A semiclassical series with a proved remainder for a deep well on the line

(a) A particle on the line has H = −d²/dx² + V with V = g²F² and F = e^x + 1 − 2e^(−x) (ħ²/2m = 1). E₀ is its lowest energy. Enclose E₀ for every g > 0.
(b) As in (a), with F = 3e^x − 1 − 2e^(−x).

Bounds are rounded outwards (lower ones down, upper ones up). Percentage gaps come from the rounded numbers as printed.

(a) Put y = e^(−x) > 0, so that y′ = −y.

If exp(−∫W) decays, E₀ lies between the extremes of the local energy U = V + W′ − W². With W = gF + W₁, U = g(F′ − 2FW₁) + A, where A = W₁′ − W₁². F grows while the corrections stay bounded, so the decay is assured.

Here F′ = 2y + 1/y, which is 3 where F = 0. W₁ = −(2y − 1)/(2(2y + 1)) makes the bracket equal to that everywhere, and A = −(4y² − 12y + 1)/(4(2y + 1)²). Now
  (2y + 1)²(4A + 1) = 16y ≥ 0
  (2y + 1)²(1 − 4A) = 8y² − 8y + 2 = 8(y − 1/2)² ≥ 0
so 3g − 1/4 ≤ E₀ ≤ 3g + 1/4.

Next add W₂/g, with W₂ = (A − 7/36)/(2F) = 2y(4y − 1)/(9(2y + 1)³). Then U = 3g + 7/36 + B/g − W₂²/g², where B = W₂′ − 2W₁W₂ = 4y(y − 1)(8y − 1)/(9(2y + 1)⁴). Now
  (2y + 1)⁴((9/4)B + 1/16) = y⁴ + 10y³ − 15y²/2 + 3y/2 + 1/16 = (y − 2/5)²(y² + 54y/5 + 25/64) + 943y²/1600 + 169y/2000 ≥ 0
  (2y + 1)⁴(1/16 − (9/4)B) = y⁴ − 6y³ + 21y²/2 − y/2 + 1/16 = y²(y − 3)² + (y − 1/4)² + y²/2 ≥ 0
  (2y + 1)⁶(1/1000 − W₂²) = 8y⁶/125 + 24y⁵/125 − 1114y⁴/2025 + 1124y³/2025 + 43y²/4050 + 3y/250 + 1/1000 = (y − 1)²(8y⁴/125 + 8y³/25 + 262y²/10125 + 7y/500 + 1/1000) + 3683y³/13500 + 317y²/27000 ≥ 0
so 3g + 7/36 − 1/(36g) − 1/(1000g²) ≤ E₀ ≤ 3g + 7/36 + 1/(36g).

The earlier formula gives the better upper bound at g = 1/4. At three couplings, the best bounds on E₀ and their gap as a share of the energy itself are
g | lower | upper | numerical (uncertified) | gap
1/4 | 0.817 | 1.000 | 0.929 | 20%
1 | 3.165 | 3.223 | 3.192 | 1.8%
4 | 12.1874 | 12.2014 | 12.1942 | 0.11%

(b) Here F′ = 2y + 3/y, which is 5 where F = 0. W₁ = −(2y − 3)/(2(2y + 3)) makes the bracket equal to that everywhere, and A = −(4y² − 36y + 9)/(4(2y + 3)²). Now
  (2y + 3)²(4A + 1) = 48y ≥ 0
  (2y + 3)²(1 − 4A) = 8y² − 24y + 18 = 8(y − 3/2)² ≥ 0
so 5g − 1/4 ≤ E₀ ≤ 5g + 1/4.

At three couplings, the last bounds on E₀ and their gap as a share of the energy itself are
g | lower | upper | numerical (uncertified) | gap
1/4 | 1.00 | 1.50 | 1.46 | 34%
1 | 4.75 | 5.25 | 5.22 | 9.6%
4 | 19.75 | 20.25 | 20.23 | 2.5%